Error bounds on the π population of C2 in 1H-azepine

1H-Azepine, C₆H₇N, is the planar ring NH–CH–CH–CH–CH–CH–CH, numbered 1 to 7 in that order. The ring atoms lie on a circle in the yz plane, with z pointing from its centre to N1 and numbers increasing from +z towards +y, and outside bonds are radial. Its bonds, and their symmetric copies, are N1–C2 = 1.39, C2–C3 = 1.35, C3–C4 = 1.48, C4–C5 = 1.35, N–H = 1.01 and C–H = 1.09 Å. Ĥ is the Coulomb Hamiltonian of 8 π electrons (42 more are frozen) in 7 orbitals: π₁² π₂² π₃² π₄² of Hartree–Fock (RHF) in cc-pVDZ, and the 3 virtual π combinations closest to the STO-3G space. Its rounded integrals define a finite-basis problem, not the continuum one. Energies are in mEh, with totals counted from E(RHF) = −285.686 Eh. The Fock levels are π₁ −548 (53% on N1), π₂ −412 (32% each on C4 and C5), π₃ −385 (26% each on C3 and C6), π₄ −237 (20% on N1), π₅ 181 (21% each on C2 and C7), π₆ 365 (25% each on C2 and C7) and π₇ 421 (29% each on C4 and C5). Percentages are uncertified weights of orbitals on atoms and, below, of vectors in excitations i → a of the RHF determinant (only the largest are listed).

ψ is the lowest of 254 ¹A₁ states (in C₂v), and A is the π population of C2, the number of electrons in its atomic orbital, averaged over its C₂v images. Operators are projected on these states. Atomic orbitals are the valence STO-3G functions, projected on the active orbitals and Löwdin-orthogonalized. Enclose ⟨A⟩ in ψ from the means E, a and standard deviations σ, Δ of Ĥ, A in trial states φ: the normalized Møller–Plesset wavefunctions through a given order. A sharp floor under the second level may be used. Bounds are rounded outwards. Widths are taken from the printed bounds; other table entries, intermediate steps and diagnostics use unrounded values.

As an exception, ratios quoted in the text come from the printed numbers. Bounds on sin θ and the margin after ± are rounded up, and the worst-case cos θ down.

The one-electron matrix of A has the rounded eigenvalues 0 (×5), 0.5 (×2). Filling the unrounded ones from either end with 4 pairs gives A₋ = 0 ≤ A ≤ A₊ = 2. Shell by shell, RHF gives 2×0.1657 (π₁) + 2×1×10⁻⁵ (π₂) + 2×0.2232 (π₃) + 2×0.0884 (π₄) ≈ 0.955. The determinant's Δ² = 2×0.219² (π₃ → π₅) + 2×0.202² (π₁ → π₆) + 2×0.147² (π₄ → π₆) + 2×0.118² (π₃ → π₇) ≈ 0.499², and its σ² = 244² is 13% π₃ π₄ → π₅ π₆, 12% π₂ π₄ → π₅ π₇ and 6.5% π₁ π₃ → π₅ π₆. The second ¹A₁ level (65% π₄² → π₅²), rounded down, is β = 201. A verified Cholesky factorization of Ĥ − β plus a rank-one term proves that only ψ lies below it (this step needs the whole matrix, and is not timed below).

Write ψ = φ cos θ + χ sin θ, with χ ⊥ φ. Any admixture of levels above β adds to the spread of φ's energy, so (Temple, Eckart) tan θ ≤ σ/(β − E), which for order 1 is 106.9/(201 + 61.0): at worst, sin θ = 0.378 and cos θ = 0.9258. If B ⪰ 0 has mean b in φ, Cauchy–Schwarz gives ⟨B⟩ ≥ ⟨ψ|B|φ⟩²/b ≥ (b cos θ − Δ sin θ)²/b for a positive bracket (Weinhold). Here a = 0.958 and Δ = 0.4505. For B = A the bracket is 0.958×0.9258 − 0.4505×0.378 = 0.717, so ⟨A⟩ ≥ 0.717²/0.958 ≈ 0.53. For B = 2 − A the bracket is 1.042×0.9258 − 0.4505×0.378 = 0.794, so ⟨A⟩ ≤ 2 − 0.794²/1.042 ≈ 1.40. Without Δ, the bound a ± (A₊ − A₋) sin θ = 0.958 ± 0.756 is 1.7 times as wide.

The same steps for each trial state, with the milliseconds taken to find it, give:
φ | dimension | ms | E | σ | a | Δ | sin θ ≤ | lower | upper
RHF | 1 | <0.1 | 0.0 | 244 | 0.955 | 0.499 | 0.772 | 0.05 | 1.93
order 1 | 49 | 0.2 | −61.0 | 107 | 0.958 | 0.450 | 0.378 | 0.53 | 1.40
order 2 | 218 | 0.3 | −72.8 | 55.6 | 0.970 | 0.431 | 0.199 | 0.77 | 1.18
order 3 | 254 | 0.4 | −75.7 | 30.7 | 0.977 | 0.422 | 0.111 | 0.87 | 1.09
order 4 | 254 | 0.5 | −76.5 | 16.9 | 0.981 | 0.418 | 0.0609 | 0.92 | 1.04
order 6 | 254 | 0.9 | −76.8 | 5.00 | 0.983 | 0.415 | 0.0180 | 0.968 | 0.999
order 8 | 254 | 1 | −76.9 | 1.53 | 0.9837 | 0.415 | 0.00551 | 0.9791 | 0.9883

The RHF value, 0.95462, is first excluded by order 6, and order 8 proves that correlation in this space raises ⟨A⟩ by 0.0244 to 0.0337. The width at order 8 is 32% of 0.0292, the distance from RHF's 0.9546 to the uncertified true 0.9838.

Diagonalization (uncertified) gives E₀ = −76.86 and ⟨A⟩ = 0.98379, and locates the slack. For some of the trial states, the table compares the bound on sin θ that an exact E₀ would allow with the true value, and then shows what the error χ is made of and how much it changes ⟨A⟩:
φ | E − E₀ | Eckart's √((E − E₀)/(β − E₀)) | true sin θ | χ | cosine of χ and (A − a)φ | linear term, sin 2θ ⟨χ, Aφ⟩ | ⟨A⟩ − a
order 1 | 16 | 0.24 | 0.16 | 81% doubles | 0.18 | 0.025 | 0.026
order 2 | 4.1 | 0.13 | 0.082 | 70% doubles | 0.19 | 0.013 | 0.014
order 3 | 1.2 | 0.065 | 0.045 | 65% doubles | 0.17 | 0.0063 | 0.0065
order 4 | 0.34 | 0.035 | 0.025 | 65% doubles | 0.13 | 0.0028 | 0.0029
order 6 | 0.032 | 0.011 | 0.0084 | 70% doubles | 0.073 | 0.00051 | 0.00052

At order 2, the bound on sin θ is 2.4 times the truth: it allows for an error only 278 above E₀, while the root-mean-square excitation is 676. For order 2, (A − a)φ is 93% singles and χ mainly doubles, and taking the two as parallel overstates the linear term 5.3-fold.

With order 8's sin θ ≤ 0.00551, the same quantity at some other places (* averaged over equivalent places) is bounded too:
place | range | RHF | a | Δ | lower | upper
N1 | [0, 2] | 1.7866 | 1.7835 | 0.426 | 1.7787 | 1.7882
C3* | [0, 2] | 1.1382 | 1.1141 | 0.404 | 1.1095 | 1.1186
C4* | [0, 2] | 1.0139 | 1.0105 | 0.162 | 1.0086 | 1.0124

This proves the order C2 < C4 < C3 < N1.